The one-dimensional soft-Coulomb model of [H–He–H–H]³⁺

Two electrons on a continuous line repel by w(r) = 1/√(r² + 1), in atomic units. Fixed nuclei of charges 1, 2, 1 and 1 at x = −3, −1, 1 and 3 attract each with v(x) = −1/√((x + 3)² + 1) − 2/√((x + 1)² + 1) − 1/√((x − 1)² + 1) − 1/√((x − 3)² + 1). E is the lowest singlet, and E′ the lowest triplet. Nuclear repulsion is not included.

Bounds, including those on v, orbital energies and Onsager's cost, are rounded outwards (lower ones down, upper ones up). Gaps and the percentage recovered come from the printed numbers.

Cutting the line at ±9 with Neumann conditions can only lower E, and v ≥ −0.596 outside. With one or two electrons out there, their repulsion dropped and the rest bounded as below, the energy is at least −2.721 − 0.596 = −3.317 or −2 × 0.596 = −1.192. So a lower bound for |x| < 9 holds on the whole line, up to −3.317.

At the nuclei, v(−3) = −1 − 2/√5 − 1/√17 − 1/√37 = −2.301, v(−1) = −1/√5 − 2 − 1/√5 − 1/√17 = −3.137, v(1) = −1/√17 − 2/√5 − 1 − 1/√5 = −2.584 and v(3) = −1/√37 − 2/√17 − 1/√5 − 1 = −2.097. Inside the cuts, orbitals 1 to 4 have energies of at least −2.721, −2.209, −1.847, −1.502. Dropping w gives E ≥ −2 × 2.721 = −5.442.

Onsager: w is positive definite, so the two electrons with countercharges 0.3, 1, 0.5 and 0.1 at −3, −1, 1 and 3 have energy ≥ 0, self-terms included. In place of their repulsion, v becomes −0.7/√((x + 3)² + 1) − 1/√((x + 1)² + 1) − 0.5/√((x − 1)² + 1) − 0.9/√((x − 3)² + 1), at a cost of ½(2 + 0.3² + 1² + 0.5² + 0.1²)w(0) + 0.85w(2) + 0.25w(4) + 0.03w(6) ≤ 2.121. The new levels inside the cuts give E ≥ −2 × 1.519 − 2.121 = −5.159, recovering 42% of w's effect (about 0.670).

A preliminary trial state gives E ≤ −4.77. Bazley's inequality w ≥ P[P(w + c)⁻¹P]⁻¹P − c holds for any projection P and shift c > 0. If P keeps the orbital products with energy under the cutoff −4.77 + c, all others stay at or above −4.77, and a finite matrix gives the bound. For the orbitals (1,1) alone, ⟨w⟩ ≈ 0.718 would become 1/1.1635 − 0.2 ≈ 0.659 at c = 0.2. The cutoff −4.57 keeps (1,1) and (1,2), where 1/(w + 0.2) ≈ [[1.163, 0.069], [0.069, 1.310]]. From unrounded entries and orbital energies, H becomes [[−4.7787, −0.0457], [−0.0457, −4.3628]], which gives −4.784. The best trial state's main configurations in the first eight orbitals have these uncertified weights.
orbitals | energy | in that matrix's lowest state | in the best trial state
(1,1) | −2 × 2.721 = −5.442 | 0.9884 | 0.9302
(1,3) | −2.721 − 1.847 = −4.568 | left out | 0.0329
(2,2) | −2 × 2.209 = −4.418 | left out | 0.0193
(1,2) | −2.721 − 2.209 = −4.930 | 0.0116 | 0.0134
(1,4) | −2.721 − 1.502 = −4.223 | left out | 0.0015
(2,3) | −2.209 − 1.847 = −4.056 | left out | 0.0007
(2,4) | −2.209 − 1.502 = −3.711 | left out | 0.0006
all others | – | under 0.0005 | 0.0014

Rayleigh–Ritz with walls at ±9 gives upper bounds, and gaps are relative to w's effect, 0.670.
c | cutoff | Neumann states | lower | upper | gap | time
0.2 | −4.57 | 2 | −4.784 | −4.726 | 8.7% | 60 ms
0.7 | −4.07 | 5 | −4.7745 | −4.7677 | 1.0% | 60 ms
1.5 | −3.27 | 14 | −4.7727 | −4.7709 | 0.27% | 70 ms
3 | −1.77 | 42 | −4.77215 | −4.77184 | 0.046% | 90 ms
10 | 5.23 | 238 | −4.7720545 | −4.7720491 | 0.00081% | 0.20 s
Neumann cuts at ±4 give −4.789 inside and −4.402 outside, and walls there give −4.758. Neumann cuts at ±6 give −4.773 inside and −3.682 outside, and walls there give −4.772. Altogether −4.7720545 ≤ E ≤ −4.7720491.

The same method encloses the other state.
state | bound without w (inside the cuts) | main orbitals and weight | lower | upper | minus E
lowest triplet | −4.930 | (1,2), 96% | −4.5246434 | −4.5246405 | [0.2474057, 0.2474140]

Moving the four nuclei gives:
spacings | nuclear repulsion | that plus E | E′ − E
1, 1, 1 | 5w(1) + 3w(2) + w(3) = 5.1934 | [−0.86954, −0.86953] | [0.57007, 0.57009]
1.5, 1.5, 1.5 | 5w(1.5) + 3w(3) + w(4.5) = 3.9391 | [−1.39621, −1.39620] | [0.35643, 0.35646]
2, 2, 2 | 5w(2) + 3w(4) + w(6) = 3.12807384 | [−1.6439807, −1.6439752] | [0.2474057, 0.2474140]
2.5, 2.5, 2.5 | 5w(2.5) + 3w(5) + w(7.5) = 2.5775 | [−1.76269, −1.76268] | [0.18978, 0.18980]
3.5, 3.5, 3.5 | 5w(3.5) + 3w(7) + w(10.5) = 1.8927 | [−1.85665, −1.85664] | [0.13339, 0.13342]
The total falls at each step outwards.